Bounds on the lowest ²Σ⁺ and ⁴Π levels of BH₃⁵⁺ (line, R = 1.25 bohr)

Three electrons move in the continuum around fixed nuclei: B, H(1), H(2) and H(3) lie on a line in that order, with spacing R, where R = 1.25. In atomic units Ĥ = h₁ + h₂ + h₃ + 1/r₁₂ + 1/r₁₃ + 1/r₂₃, with h = −∇²/2 − 5/r_B − 1/r_H(1) − 1/r_H(2) − 1/r_H(3). Energies omit the nuclear repulsion, 2·1/1.25 + 5/1.25 + 1/2.5 + 5/2.5 + 5/3.75 ≈ 9.333. The point group is C∞v, of whose rotations about the z axis only multiples of 45° are used to sort the states. In each of the sectors ²Σ⁺ (totally symmetric) and ⁴Π (transforming like x), the levels are E₀ ≤ E₁ ≤ …, with each multiplet counted once. Enclose E₀.

Bounds are rounded outwards (lower ones and ρ down, upper ones up). Percentage gaps come from the printed numbers.

The simplest bound unites the centres. With the hydrogen-like g_A = −∇²/2 − 8/r_A, h = (5/8)g_B + (1/8)g_H(1) + (1/8)g_H(2) + (1/8)g_H(3), so dropping the repulsion and filling each g's shells gives at least −72 for doublets (1s² 2s) and −48 for quartets (1s 2s 2p). The states of h below −1.95 are counted by the eigenvalues above 1 of its Birman–Schwinger kernel. Expanding that in 1540 Sturmians, with a bound on the rest, shows that eigenvalue number 19 is at most 0.969, so there are only 18: 8×σ + 4×π + δ. Gaussian orbitals |i⟩ approximate those, and 7×σ + 3×π + δ more allow for correlation. Bounds on their residuals prove h ≥ Σ eᵢ|i⟩⟨i| − 1.95(1 − P), where P projects on all 33. These are the main ones used below, with their radius about the centre of charge, their mean inverse distance from each kind of centre (which shows where they sit) and their e:

orbital | √⟨r²⟩ | ⟨1/r_B⟩ | ⟨1/r_H(1)⟩ | ⟨1/r_H(2)⟩ | ⟨1/r_H(3)⟩ | e
1σ | 0.994 | 5.00 | 0.80 | 0.40 | 0.27 | −13.972
2σ | 0.894 | 1.14 | 1.54 | 0.64 | 0.35 | −5.336
1π | 1.33 | 1.27 | 0.75 | 0.41 | 0.27 | −4.502
3σ | 1.78 | 1.30 | 0.55 | 0.33 | 0.23 | −4.213
4σ | 1.7 | 0.64 | 0.85 | 1.28 | 0.67 | −3.773
2π | 1.8 | 0.63 | 0.73 | 0.59 | 0.38 | −2.884
5σ | 2.2 | 0.60 | 0.86 | 0.69 | 0.76 | −2.862
1δ | 2.0 | 0.62 | 0.55 | 0.38 | 0.27 | −2.505

Without repulsion a configuration has its bare energy, the sum of its e. Bazley's projection restores part of the repulsion: by Cauchy–Schwarz, 1/r₁₂ is at least the operator that is (Q r₁₂ Q)⁻¹ on a set Q of orbital pairs and 0 elsewhere. One use of it is to split Ĥ into pairs, as half the sum of hᵢ + hⱼ + 2/rᵢⱼ. Each term is then above −17.604 (³Σ⁺) as a triplet and −22.615 (¹Σ⁺) as a singlet. That gives (3/4)(−17.604 − 22.615) ≥ −30.165 for doublets, which have on average 3/2 pairs of each kind, and (3/2)(−17.604) ≥ −26.406 for quartets, whose three pairs are all triplets. With the three projected repulsions kept together, a state with an electron outside P is only known to lie above the other two electrons' bound plus that electron's −1.95. That is a ceiling on the bounds, at −25.181 − 1.95 = −27.131 for doublets and −18.394 − 1.95 = −20.344 for quartets. With all pairs in Q, the sectors with the lowest bounds are:

sector | lowest configuration | bare | configurations | E₀ ≥
²Σ⁺ | (1σ)² 2σ | −13.972 − 13.972 − 5.336 = −33.280 | 2013 | −28.788
²Π | (1σ)² 1π | −13.972 − 13.972 − 4.502 = −32.446 | 2394 | −27.682
²Δ | (1σ)² 1δ | −13.972 − 13.972 − 2.505 = −30.449 | 1391 | ceiling
⁴Π | 1σ 2σ 1π | −13.972 − 5.336 − 4.502 = −23.810 | 1120 | −21.197
⁴Σ⁺ | 1σ 2σ 3σ | −13.972 − 5.336 − 4.213 = −23.521 | 827 | −21.120
⁴Σ⁻ | 1σ (1π)² | −13.972 − 4.502 − 4.502 = −22.976 | 507 | ceiling
⁴Δ | 1σ 2σ 1δ | −13.972 − 5.336 − 2.505 = −21.813 | 625 | ceiling
⁴Φ | 1σ 1π 1δ | −13.972 − 4.502 − 2.505 = −20.979 | 259 | ceiling

The next bare energies in ²Σ⁺ are (1σ)² 3σ at −32.157, (1σ)² 4σ at −31.717 and (1σ)² 5σ at −30.806. The next bare energies in ⁴Π are 1σ 1π 3σ at −22.687, 1σ 1π 4σ at −22.247 and 1σ 2σ 2π at −22.192. With Q limited to pairs of the lowest orbitals (39 s in all), the ceiling and the first two levels' bounds are:

orbitals | ²Σ⁺ ceiling | E₀ ≥ | E₁ ≥ | ⁴Π ceiling | E₀ ≥ | E₁ ≥
2 | −27.586 | −29.850 | −29.410 | −20.435 | −22.988 | −22.689
4 | −27.581 | −29.845 | −29.405 | −20.435 | −21.737 | −21.381
5 | −27.542 | −29.366 | −29.261 | −20.431 | −21.376 | −21.366
8 | −27.531 | −29.256 | −28.444 | −20.406 | −21.353 | −20.778
12 | −27.521 | −29.232 | −28.331 | −20.392 | −21.333 | −20.764
18 | −27.509 | −29.219 | −28.318 | −20.390 | −21.309 | ceiling
25 | −27.434 | −29.122 | −28.224 | −20.367 | −21.254 | ceiling
33 | −27.131 | −28.788 | −27.898 | −20.344 | −21.197 | ceiling

For a normalized ψ of K symmetrized correlated Gaussians, λ = ⟨Ĥ⟩ is an upper bound and r = (Ĥ − λ)ψ is the residual. If λ < ρ ≤ E₁, then (Ĥ − E₀)(Ĥ − ρ) ≥ 0, which gives Temple's E₀ ≥ λ − ‖r‖²/(ρ − λ). Even with half its kinetic energy, h is certified to stay above −30. So with T the electrons' kinetic energy and any s > 0, Ĥ + c ≥ (T + s)/2 for c = 90 + s/2. Dividing the product by Ĥ + c discounts the residual's short wavelengths, and gives the weighted bound E₀ ≥ λ − μ(ρ + c)/(ρ − λ) for a certified μ ≥ 2⟨r|(T + s)⁻¹|r⟩. Both norms are rounded up far enough to cover the rounding of λ.

²Σ⁺ has ρ = −27.898, s = 20 and c = 100:

K | λ | ‖r‖² | μ | Temple's bound | weighted bound | seconds
4 | −28.288 | 190 | 0.310 | −515.5 | −85.600 | 0.2
8 | −28.436 | 107 | 0.131 | −227.4 | −45.993 | 0.5
16 | −28.520 | 96.7 | 0.0744 | −184.0 | −37.145 | 1.1
32 | −28.553 | 50.9 | 0.0257 | −106.3 | −31.383 | 3.4
64 | −28.565 | 31.4 | 0.00701 | −75.7 | −29.323 | 12
128 | −28.568 | 15.7 | 0.00139 | −52.1 | −28.718 | 47
256 | −28.5688 | 7.82 | 0.000231 | −40.3 | −28.5937 | 200

In the last row ρ − λ = 0.6708, so the weighted bound subtracts 0.000231·72.102/0.6708 ≤ 0.0249.

⁴Π has ρ = −20.344, s = 20 and c = 100 (its Gaussians also reach ⁴Φ, which Bazley's bound puts above −20.344):

K | λ | ‖r‖² | μ | Temple's bound | weighted bound | seconds
2 | −20.477 | 184 | 0.848 | −1404.0 | −528.359 | 0.2
4 | −20.861 | 133 | 0.293 | −278.2 | −66.005 | 0.5
8 | −21.021 | 92.8 | 0.138 | −158.1 | −37.259 | 1.2
16 | −21.106 | 67.3 | 0.0770 | −109.5 | −29.156 | 3.2
32 | −21.149 | 40.6 | 0.0298 | −71.6 | −24.098 | 9.1
64 | −21.165 | 24.4 | 0.00966 | −50.9 | −22.103 | 29
128 | −21.170 | 14.8 | 0.00292 | −39.1 | −21.452 | 100

In the last row ρ − λ = 0.826, so the weighted bound subtracts 0.00292·79.656/0.826 ≤ 0.282.

Here are the lower bounds together. In brackets is each one's gap to the best upper bound, relative to the ionization energy (the ion's ground energy, from a separate trial function, less this level's upper bound: −24.973 + 28.568 = 3.595 for ²Σ⁺) and the mean electron repulsion (2.370 for ⁴Π).

method | ²Σ⁺ | ⁴Π
united centres | −72 (1208%) | −48 (1132%)
bare | −33.280 (131%) | −23.810 (111%)
pairs | −30.165 (44%) | −26.406 (221%)
Bazley, 33 orbitals | −28.788 (6.1%) | −21.197 (1.1%)
Temple | −40.3 (326%) | −39.1 (757%)
weighted | −28.5937 (0.69%) | −21.452 (12%)
E₀ ∈ | [−28.5937, −28.5688] | [−21.197, −21.170]

⁴Π − ²Σ⁺ is in [7.3718, 7.4237], and the first row whose bound on ⁴Π proves that order is "bare". Adding at least 9.333 for the centres puts ²Σ⁺ above −19.261, at least 3.211 above separated ground-state B³⁺ + H + H⁺ + H⁺ (at most −(5 − 5/16)² − 1/2 ≤ −22.472, by a screened 1s² trial function). Adding at least 9.333 for the centres puts ⁴Π above −11.864, at least 1.636 above separated ground-state B⁴⁺ + H + H + H⁺ (−25/2 − 1/2 − 1/2 = −13.5). The lowest doublet is ²Σ⁺, as the same methods give ²Π ≥ −27.682 and at least −27.131 in every other sector. The lowest quartet is ⁴Π, as the same methods give ⁴Σ⁺ ≥ −21.120 and at least −20.344 in every other sector. The last trial functions have these means, which are not bounds (Σ runs over the electrons or their pairs, and equivalent centres are averaged):

state | kinetic energy | r₁₂ | Σ1/rᵢⱼ | Σ1/r_B | Σ1/r_H(1) | Σ1/r_H(2) | Σ1/r_H(3)
²Σ⁺ | 23.613 | 1.28 | 4.257 | 10.139 | 3.064 | 1.696 | 0.983
⁴Π | 16.499 | 1.56 | 2.370 | 6.901 | 2.996 | 1.593 | 0.947